Stretching zero-point energy of BrBO

Consider the 2 bonds of BrBO, leaving out all other motion: 1 is B–Br (1.844 Å, a = 1.56 Å⁻¹); 2 is B–O (1.204 Å, a = 2.1 Å⁻¹). With Δrᵢ a bond's extension and aᵢ its Morse parameter, let xᵢ = aᵢΔrᵢ ∈ ℝ, pᵢ = −i∂/∂xᵢ and yᵢ = 1 − exp(−xᵢ). Wilson's kinetic matrix and B3LYP/def2-TZVPP force constants, rounded and without couplings under 0.4%, give symmetric matrices g and f. In cm⁻¹, H = p·gp + y·fy, with

p·gp = 4.25p₁² + 11.4p₂² − 10p₁p₂,
y·fy = 38800y₁² + 81000y₂² + 4700y₁y₂.

Bound its lowest eigenvalue E. All claims are about this model, not about experiment.

Bounds, including any figure marked "at least" or "at most", are rounded outwards (lower ones down, upper ones up); within lower bounds, ε and d·η/2 are rounded up, and the bonds' energies down, while the full N is shrunk slightly. The percentages below come from the printed numbers.

Uncoupled, each bond would be a Morse oscillator with energy √(gᵢᵢfᵢᵢ) − gᵢᵢ/4, in all 405.016 + 958.087 = 1363.103. Since |2gᵢⱼpᵢpⱼ| ≤ ε(gᵢᵢpᵢ² + gⱼⱼpⱼ²) for ε = |gᵢⱼ|/√(gᵢᵢgⱼⱼ), and likewise for f, paying for the cross terms leaves the shares (0.281, 0.281) of the gᵢᵢ and (0.958, 0.958) of the fᵢᵢ. So E ≥ 210.39 + 497.77 = 708.16, and with one quantum in bond 1 the next level is at least 1127.15.

Completing a square with any vector field F(x) gives p·gp ≥ div F − F·g⁻¹F. Take F = N(y − η) for a matrix N with diagonal d, so that div F = Σdᵢ(1 − yᵢ), and put η = f⁻¹d/2. What remains is a quadratic form, and

E ≥ tr N − d·η/2 whenever f − Nᵀg⁻¹N ⪰ 0.

For N = diag(162.6, 609.7) that matrix has the pivots 25900, 23.9, and E ≥ 772.3 − 1.29. The choice N = √(gf) makes the matrix vanish. Its trace is half the sum of the harmonic frequencies 545.1, 1990.5, which before their rounding is at least 1267.78. It has d = (334.75, 933.04) and η = (0.00397, 0.00564), whose unrounded values give d·η/2 ≤ 3.30. A rounded version that passes the test exactly is N = [334.74, −311.58; −131.89, 933.03], which gives 1264.47.

From above, take the product of exp(−bᵢ(1 − mᵢ)xᵢ + bᵢyᵢ), with b = (95.55, 84.29) and means ⟨y⟩ = m = (0.00488, 0.00579). Its energy is 679.72 (kinetic) + 679.75 (variances) + 3.77 (m·fm). Ritz's method multiplies it by polynomials in y. Each distance below is to the best opposite bound, 1264.48 or 1264.67, relative to the anharmonic correction 3.30.

method | bound | distance | time
N diagonal | ≥ 771.01 | 15000% | 20 ms
N full (4 entries) | ≥ 1264.48 | 5.8% | 3 ms
degree 0 (1 function) | ≤ 1363.3 | 2990% | 10 ms
degree 2 (6 functions) | ≤ 1275.0 | 319% | 20 ms
degree 4 (15 functions) | ≤ 1266.0 | 46% | 10 ms
degree 6 (28 functions) | ≤ 1264.86 | 12% | 10 ms
degree 8 (45 functions) | ≤ 1264.69 | 6.4% | 10 ms
degree 12 (91 functions) | ≤ 1264.67 | 5.8% | 20 ms

Temple's inequality cannot start, since 1127.15 is 138 below the trial energy. So 1264.48 ≤ E ≤ 1264.67 for BrBO, and the uncoupled value is too high by at least 98.

Relative to the diagonal, bonds 1 and 2 are coupled by −0.718 in g and 0.042 in f, and their y's have correlation −0.403 in the Ritz state. Ignoring it costs at most 500 from below (N diagonal) and at most 99 from above (a product).

Gaps and ratios use the printed bounds unless stated. Intermediate decimals and uncertified values are each rounded from full precision. The final lower bound is that of the full N, kept to eight decimals. The rounded N that is printed proves less.